Casimir bounds for Fe₇ as a ring of 7

All 7 sites are Fe³⁺ (s = 5/2). H = Σ J Sᵢ·Sⱼ over 7 bonds (model values, cm⁻¹):
J = 20 on 1–2, 1–7, 2–3, 3–4, 4–5, 5–6, 6–7
Bound E₀, the lowest of its 279,936 energies, by splitting H into solvable pieces.

Bounds are rounded outwards (lower ones down, upper ones up). Gaps, the slack and its shares come from the printed numbers.

If H is a sum of pieces, E₀ is at least the sum of their lowest eigenvalues. S(A) sums the spins on the sites A, so S(A)² = Σ s(s+1) + 2Σ Sᵢ·Sⱼ. Two such spins of sizes a and b, coupled to c (written a ⊗ b → c), have S(A)·S(B) = [c(c+1) − a(a+1) − b(b+1)]/2. Images are under the 14 symmetries generated by (2 7)(3 6)(4 5) and (1 2 3 4 5 6 7).

Minimizing each bond, E₀ ≥ −7×20×(5/2)×(5/2 + 1) = −1225. That would need S₁·S(2,7) = −2×8.75 = −17.5, below its minimum −15.

A star is a site with some of its neighbours. A linear program shares the couplings among stars:
  10 S₁·S(2,7) ≥ −10×(5/2)×(5 + 1) = −150; likewise S₂·S(1,3), S₃·S(2,4), S₄·S(3,5), S₅·S(4,6), S₆·S(5,7) and S₇·S(1,6)
Pairs in several pieces get their full J: 2×10 = 20 on 1–2 (and pairs equivalent by symmetry). So E₀ ≥ −7×150 = −1050.

S(A)², S(B)² and S(A)·S(B) commute, so mixed pieces are solvable too, bonded or not:
  −(600/563) S₁·S(3,4,5,6) + (250/563) S(3,4,5,6)² is least at 5/2 ⊗ 3 → 11/2: −(600/563)×(15/2) + (250/563)×12 = −1500/563 [7 images]
  (4880/563) S₁·S(2,7) + (1220/563) S(2,7)² is least at 5/2 ⊗ 5 → 5/2: (4880/563)×(−15) + (1220/563)×30 = −36600/563 [7 images]
  −(1120/563) S₁·S(3,6) + (350/563) S(3,6)² is least at 5/2 ⊗ 4 → 13/2: −(1120/563)×10 + (350/563)×20 = −4200/563 [7 images]
Pairs in several pieces get their full J: 2×4880/563 + 3×500/563 = 20 on 1–2; 2440/563 + 2×500/563 − 2×600/563 − 2×1120/563 = 0 on 1–3; 700/563 + 500/563 − 2×600/563 = 0 on 1–4 (and pairs equivalent by symmetry). Subtract the squares' s(s+1) terms, (28980/563)×(35/4) = 253575/563. So E₀ ≥ −7×1500/563 − 7×36600/563 − 7×4200/563 − 253575/563 = −549675/563.

Any state's mean energy bounds E₀ from above. A collinear state with 2, 4, 6 down frustrates 1–7 and gives −6×125 + 125 = −625. In a coupled state Sᵢ acts as gᵢS(A) (projection theorem), with g = 1 at first. Joining A to B adds the energy K times the product S(A)·S(B), where K = Σ J gᵢgⱼ over the bonds between them:
  Align S(1,3) to 5: g = 1/2.
  Align S(4,6) to 5: g = 1/2.
  S(1,3) with S₂, 5 ⊗ 5/2 → 5/2: product (8.75 − 30 − 8.75)/2 = −15, K = 2×20×(1/2) = 20, energy −300; g scales by (30 − 15)/8.75 = 12/7 and −5/7.
  S(4,6) with S₅, 5 ⊗ 5/2 → 5/2: product (8.75 − 30 − 8.75)/2 = −15, K = 2×20×(1/2) = 20, energy −300; g scales by (30 − 15)/8.75 = 12/7 and −5/7.
  S(1,2,3) with S(4,5,6), 5/2 ⊗ 5/2 → 3: product (12 − 8.75 − 8.75)/2 = −2.75, K = 20×(6/7)×(6/7) = 720/49, energy −1980/49; g scales by 1/2 and 1/2.
  S(1…6) with S₇, 3 ⊗ 5/2 → 1/2: product (0.75 − 12 − 8.75)/2 = −10, K = 2×20×(3/7) = 120/7, energy −1200/7.
So E₀ ≤ −2×300 − 1980/49 − 1200/7 = −39780/49, with S = 1/2.

method | certified E₀ | relative gap to −941.60
7 bonds | ≥ −1225.00 | 30%
+ 7 stars | ≥ −1050.00 | 12%
21 pieces as above | ≥ −976.34 | 3.7%
SDP, ⟨O†O⟩ ≥ 0 for O linear in the spins (3 moments, <0.1 s) | ≥ −1103.69 | 17%
SDP, O quadratic (27 moments, <0.1 s) | ≥ −952.72 | 1.2%
collinear | ≤ −625.00 | 34%
coupled | ≤ −811.83 | 14%
matrix-product state (54 multiplets kept, S = 1/2, 0.4 s) | ≤ −941.60 | 0

Uncertified ⟨Sᵢ·Sⱼ⟩, averaged over images, in the matrix-product state (coupled state in brackets): −6.73 (−5.80) on 1–2. The last split's slack, −941.6 + 976.34 = 34.74, divides among its pieces by how far their means in that state (from unrounded correlations) exceed their minima:
piece | mean | minimum | share with images
(4880/563) S₁·S(2,7) + (1220/563) S(2,7)² | −62.51 | −36600/563 | 50%
−(1120/563) S₁·S(3,6) + (350/563) S(3,6)² | −5.6 | −4200/563 | 37%
−(600/563) S₁·S(3,4,5,6) + (250/563) S(3,4,5,6)² | −2.05 | −1500/563 | 12%
Rounding makes the shares total 99%.